Stability against breakup of charges (+3, +3, −2, −2) of masses (1, 1, 1, 1) in a plane

Four point charges move in a continuous plane, with H = Σ pᵢ²/2mᵢ + Σᵢ<ⱼ qᵢqⱼ/rᵢⱼ and ħ = 1. Particles 1 to 4 have charges +3, +3, −2, −2 and masses 1, 1, 1, 1. E is the bottom of the spectrum, at zero total momentum, with identical particles symmetric in space. Labels such as 13 name groups of particles. Is there a bound state, and by how much?

All bounds are rounded outwards (lower ones down, upper ones up), with T and the required −V rounded up. Percentages come from the printed numbers and, except the first trial function's, are rounded down.

By the HVZ theorem the continuum starts at the lowest breakup into two fragments. A trial energy proves binding only against lower bounds on those. A fragment with no attraction counts as 0, and a pair with attraction −g/r and ν = 1/mᵢ + 1/mⱼ has −2g²/ν. Triples are bounded below by a verified local energy (Barta) or by their pairs. Upper bounds come from Gaussians or from their own breakups. Rounded outwards:
13, 14, 23, 24: g = 6, ν = 2, energy −36
123, 124: [−36.069, −36.000], not shown to be below its pair 13
134, 234: [−49.163, −48.904], at least 35% below its pair 13

The breakups, up to symmetry, are:
fragments | their charges | energy
13 + 24 | +1, +1 | −72
134 + 2 | −1, +3 | [−49.163, −48.904]
123 + 4 | +4, −2 | [−36.069, −36.000]
12 + 34 | +6, −4 | 0
The lowest is 13 + 24.

A first trial function is exp(−Σ aᵢⱼrᵢⱼ²), with a₁₃ = a₁₄ = a₂₃ = a₂₄ = 5.3 and the rest zero. Its kinetic energy is Σaν ≈ (4 × 5.3 × 2) ≈ 42.4. Each ⟨1/r⟩ is √(2π/Ω), where Ω is the pair's resistance in a network of conductances aᵢⱼ: Ω₁₂ = 0.1887, Ω₁₃ = Ω₁₄ = Ω₂₃ = Ω₂₄ = 0.1415, Ω₃₄ = 0.1887. The potential energy is 9 × 5.770 − 24 × 6.664 + 4 × 5.770 ≈ −84.9. The total, about −42.5, is 41% short of −72.000.

Sums of such Gaussians, symmetrized and with every aᵢⱼ locally optimized as a random search adds terms, under a growing cap on their widths, give in ball arithmetic the upper bounds U. Margins are relative, and rounded down.
Gaussians | U | margin below −72.000 | seconds
1 | −61.0 | −15.3% | 0.03
3 | −70.9 | −1.53% | 0.1
8 | −74.4 | 3.33% | 0.5
20 | −75.259 | 4.52% | 1.6
60 | −75.387 | 4.70% | 4.2
200 | −75.395 | 4.71% | 16

U first passes −72.000 with eight Gaussians. The system is bound, by at least 3.39. A separate splitting of H into triples gives E ≥ −88.76, so the binding energy is at most 16.8.

In the last trial state (⟨1/r⟩ is rounded so as to raise the energy, and ⟨r⟩ is uncertified):
pairs | qᵢqⱼ | ⟨1/r⟩ | ⟨r⟩ | ⟨r⟩ of the pair alone
12 | +9 | 4.2022 | 0.353 | –
13, 14, 23, 24 | −6 | 8.7336 | 0.250 | 0.167
34 | +4 | 5.2493 | 0.316 | –
Its potential energy is thus V ≤ −150.78, and its kinetic energy is found to be T ≤ 18.733/m₁ + 18.733/m₂ + 18.965/m₃ + 18.965/m₄. For other masses the same state, best dilated, gives E ≤ −V²/(4T). That proves binding if it's below each breakup whose fragments don't have opposite charges, since a 1/r tail binds any that do. For example:
change | T | E ≤ | those breakups ≥ | verdict
m₁ × 0.8 | 80.080 | −70.97 | −68.00 (13 + 24) | bound
m₁ × 1.25 | 71.650 | −79.32 | −76.00 (13 + 24) | bound
m₃ × 0.8 | 80.138 | −70.92 | −68.00 (13 + 24) | bound
m₃ × 1.25 | 71.603 | −79.37 | −76.00 (13 + 24) | bound
m₁ and m₂ × 0.8 | 84.763 | −67.05 | −64.00 (13 + 24) | bound
m₁ and m₂ × 1.25 | 67.903 | −83.70 | −80.00 (13 + 24) | bound
m₃ and m₄ × 0.8 | 84.879 | −66.96 | −64.00 (13 + 24) | bound
m₃ and m₄ × 1.25 | 67.810 | −83.81 | −80.00 (13 + 24) | bound
At the original masses it's enough that −V ≥ 147.36 > √(4 × 75.396 × 72.000). The repulsions add up to at most 58.82 and can only raise thresholds, so they could all be 5.8% stronger.